A sum of squares for spinless fermions on an infinite stub chain

The c are fermion operators, and n = c†c. The number of particles is free. H is the sum of h over all shifts of the site numbers by multiples of 3. Enclose the ground-state energy per cell, e₀, for
  (a) h = 2n₁n₂ + 2n₁n₃ + 2n₃n₄ − (c†₁c₂ + c†₁c₃ + c†₃c₄ + h.c.)
  (b) h = n₁n₂ + n₁n₃ + 2n₃n₄ − (c†₁c₂ + c†₁c₃ + c†₃c₄ + h.c.)

Bounds are rounded outwards (lower ones down, upper ones up). Percentages come from the rounded numbers as printed.

(a) The aim is to write the energy as a constant plus squares A†A, whose means cannot be negative. H is unchanged by complex conjugation and shifts. Average the ground state over the group that these generate, and write ≃ between operators that then have equal means. Then h ≃ −2c†₁c₂ − 2c†₁c₃ − 2c†₃c₄ + 2n₁n₂ + 2n₁n₃ + 2n₃n₄. Take
  A₁ = 5c₃ − 10c₄ + 6c₅ + 6c₆ − 2n₁c₃ − 2n₃c₄
    A₁†A₁ = 25n₃ + 100n₄ + 36n₅ + 36n₆ − 16n₁n₃ + 44n₃n₄ − (50c†₃c₄ − 30c†₃c₅ − 30c†₃c₆ + 60c†₄c₅ + 60c†₄c₆ − 36c†₅c₆ − 20n₁c†₃c₄ + 12n₁c†₃c₅ + 12n₁c†₃c₆ + 12n₃c†₄c₅ + 12n₃c†₄c₆ + h.c.) ≃ 100n₁ + 36n₂ + 61n₃ − 120c†₁c₂ − 120c†₁c₃ + 72c†₂c₃ − 100c†₃c₄ + 60c†₃c₅ + 60c†₃c₆ − 16n₁n₃ + 44n₃n₄ + 40n₁c†₃c₄ − 24n₁c†₃c₅ − 24n₁c†₃c₆ − 24n₃c†₄c₅ − 24n₃c†₄c₆
  A₂ = 5c†₃ + 10c†₄ + 6c†₅ + 6c†₆ − 2n₁c†₃ − 2n₃c†₄
    A₂†A₂ = 197 − 16n₁ − 61n₃ − 100n₄ − 36n₅ − 36n₆ + 16n₁n₃ + 36n₃n₄ − (40c†₃c₄ + 30c†₃c₅ + 30c†₃c₆ + 60c†₄c₅ + 60c†₄c₆ + 36c†₅c₆ − 16n₁c†₃c₄ − 12n₁c†₃c₅ − 12n₁c†₃c₆ − 12n₃c†₄c₅ − 12n₃c†₄c₆ + h.c.) ≃ 197 − 116n₁ − 36n₂ − 97n₃ − 120c†₁c₂ − 120c†₁c₃ − 72c†₂c₃ − 80c†₃c₄ − 60c†₃c₅ − 60c†₃c₆ + 16n₁n₃ + 36n₃n₄ + 32n₁c†₃c₄ + 24n₁c†₃c₅ + 24n₁c†₃c₆ + 24n₃c†₄c₅ + 24n₃c†₄c₆
  A₃ = 6n₃ − 4c†₃c₄ + 9n₁n₃
    A₃†A₃ = 36n₃ + 16n₄ + 189n₁n₃ − 16n₃n₄ − (24c†₃c₄ + 36n₁c†₃c₄ + h.c.) ≃ 16n₁ + 36n₃ − 48c†₃c₄ + 189n₁n₃ − 16n₃n₄ − 72n₁c†₃c₄
Let W = A₁†A₁ + A₂†A₂ + A₃†A₃, and compare it with the energy term by term:
operator | coefficient in W | in 120h
c†₁c₂ | −120 − 120 = −240 | −240
c†₁c₃ | −120 − 120 = −240 | −240
c†₃c₄ | −100 − 80 − 48 = −228 | −240
n₁n₂ | 0 | 240
n₁n₃ | −16 + 16 + 189 = 189 | 240
n₃n₄ | 44 + 36 − 16 = 64 | 240
n₁ | 100 − 116 + 16 = 0 | 0
n₁c†₃c₄ | 40 + 32 − 72 = 0 | 0
n₂ | 36 − 36 = 0 | 0
c†₂c₃ | 72 − 72 = 0 | 0
n₁c†₃c₅ | −24 + 24 = 0 | 0
c†₃c₅ | 60 − 60 = 0 | 0
n₃c†₄c₅ | −24 + 24 = 0 | 0
n₃ | 61 − 97 + 36 = 0 | 0
n₁c†₃c₆ | −24 + 24 = 0 | 0
c†₃c₆ | 60 − 60 = 0 | 0
n₃c†₄c₆ | −24 + 24 = 0 | 0
1 | 197 | 0
So 120h ≃ W − 197 − 12c†₃c₄ + 240n₁n₂ + 51n₁n₃ + 176n₃n₄. As ⟨W⟩ ≥ 0 and products of n's have means in [0, 1] and the other terms in [−½, ½], e₀ ≥ (−197 − 6)/120 = −203/120 ≥ −1.6917.

For an upper bound, take the state (unnormalized; a ket lists its sites' occupations, and its own creation operators stand in the order of those sites), repeated every three sites:
  2|100⟩ + 2|010⟩ + |001⟩ on sites 1, 2 and 3, with ⟨c†₁c₂⟩ = ⟨n₁⟩ = 4/9, ⟨c†₁c₃⟩ = 2/9, ⟨n₁n₂⟩ = ⟨n₁n₃⟩ = 0, ⟨n₃⟩ = 1/9
The blocks are created one after another. Between two of them, hopping has mean 0, and densities are independent. This gives −2·(4/9) − 2·(2/9) = −4/3 from the hopping and 2·(1/9)·(4/9) = 8/81 from the interaction. So ⟨h⟩ = −100/81 ≤ −1.2345.

Hence −1.6917 ≤ e₀ ≤ −1.2345, a gap of 34% of the energy that the trial state gains by hopping (1.333). A ring of 12 sites gives −1.482 (uncertified).

(b) Average as before. Then h ≃ −2c†₁c₂ − 2c†₁c₃ − 2c†₃c₄ + n₁n₂ + n₁n₃ + 2n₃n₄. Take
  A₁ = 3c₃ − 5c₄ + 3c₅ + 3c₆ − n₁c₃ − n₃c₄
    A₁†A₁ = 9n₃ + 25n₄ + 9n₅ + 9n₆ − 5n₁n₃ + 11n₃n₄ − (15c†₃c₄ − 9c†₃c₅ − 9c†₃c₆ + 15c†₄c₅ + 15c†₄c₆ − 9c†₅c₆ − 5n₁c†₃c₄ + 3n₁c†₃c₅ + 3n₁c†₃c₆ + 3n₃c†₄c₅ + 3n₃c†₄c₆ + h.c.) ≃ 25n₁ + 9n₂ + 18n₃ − 30c†₁c₂ − 30c†₁c₃ + 18c†₂c₃ − 30c†₃c₄ + 18c†₃c₅ + 18c†₃c₆ − 5n₁n₃ + 11n₃n₄ + 10n₁c†₃c₄ − 6n₁c†₃c₅ − 6n₁c†₃c₆ − 6n₃c†₄c₅ − 6n₃c†₄c₆
  A₂ = 3c†₃ + 5c†₄ + 3c†₅ + 3c†₆ − n₁c†₃ − n₃c†₄
    A₂†A₂ = 52 − 5n₁ − 18n₃ − 25n₄ − 9n₅ − 9n₆ + 5n₁n₃ + 9n₃n₄ − (12c†₃c₄ + 9c†₃c₅ + 9c†₃c₆ + 15c†₄c₅ + 15c†₄c₆ + 9c†₅c₆ − 4n₁c†₃c₄ − 3n₁c†₃c₅ − 3n₁c†₃c₆ − 3n₃c†₄c₅ − 3n₃c†₄c₆ + h.c.) ≃ 52 − 30n₁ − 9n₂ − 27n₃ − 30c†₁c₂ − 30c†₁c₃ − 18c†₂c₃ − 24c†₃c₄ − 18c†₃c₅ − 18c†₃c₆ + 5n₁n₃ + 9n₃n₄ + 8n₁c†₃c₄ + 6n₁c†₃c₅ + 6n₁c†₃c₆ + 6n₃c†₄c₅ + 6n₃c†₄c₆
  A₃ = 2n₃ − 3c†₃c₄ + 6n₁n₃
    A₃†A₃ = 4n₃ + 9n₄ + 60n₁n₃ − 9n₃n₄ − (6c†₃c₄ + 18n₁c†₃c₄ + h.c.) ≃ 9n₁ + 4n₃ − 12c†₃c₄ + 60n₁n₃ − 9n₃n₄ − 36n₁c†₃c₄
Let W = 2A₁†A₁ + 2A₂†A₂ + A₃†A₃:
operator | in W | in 60h
c†₁c₂ | 2·(−30) + 2·(−30) = −120 | −120
c†₁c₃ | 2·(−30) + 2·(−30) = −120 | −120
c†₃c₄ | 2·(−30) + 2·(−24) − 12 = −120 | −120
n₁n₂ | 0 | 60
n₁n₃ | 2·(−5) + 2·5 + 60 = 60 | 60
n₃n₄ | 2·11 + 2·9 − 9 = 31 | 120
n₃ | 2·18 + 2·(−27) + 4 = −14 | 0
c†₃c₅ | 2·18 + 2·(−18) = 0 | 0
c†₃c₆ | 2·18 + 2·(−18) = 0 | 0
n₁ | 2·25 + 2·(−30) + 9 = −1 | 0
n₁c†₃c₄ | 2·10 + 2·8 − 36 = 0 | 0
n₂ | 2·9 + 2·(−9) = 0 | 0
c†₂c₃ | 2·18 + 2·(−18) = 0 | 0
n₁c†₃c₅ | 2·(−6) + 2·6 = 0 | 0
n₃c†₄c₅ | 2·(−6) + 2·6 = 0 | 0
n₁c†₃c₆ | 2·(−6) + 2·6 = 0 | 0
n₃c†₄c₆ | 2·(−6) + 2·6 = 0 | 0
1 | 2·52 = 104 | 0
So 60h ≃ W − 104 + n₁ + 14n₃ + 60n₁n₂ + 89n₃n₄. Thus e₀ ≥ −26/15 ≥ −1.7334.

For an upper bound, take the state, repeated every three sites:
  3|100⟩ + 5|010⟩ + 4|001⟩ on sites 3, 4 and 5, with ⟨c†₄c₅⟩ = 2/5, ⟨c†₃c₄⟩ = 3/10, ⟨n₄n₅⟩ = ⟨n₃n₄⟩ = 0, ⟨n₄⟩ = 1/2, ⟨n₃⟩ = 9/50
This gives −2·(2/5) − 2·(3/10) = −7/5 from the hopping and (1/2)·(9/50) = 9/100 from the interaction. So ⟨h⟩ = −1.31.

Hence −1.7334 ≤ e₀ ≤ −1.31, a gap of 30% of the energy that the trial state gains by hopping (1.4). A ring of 12 sites gives −1.524.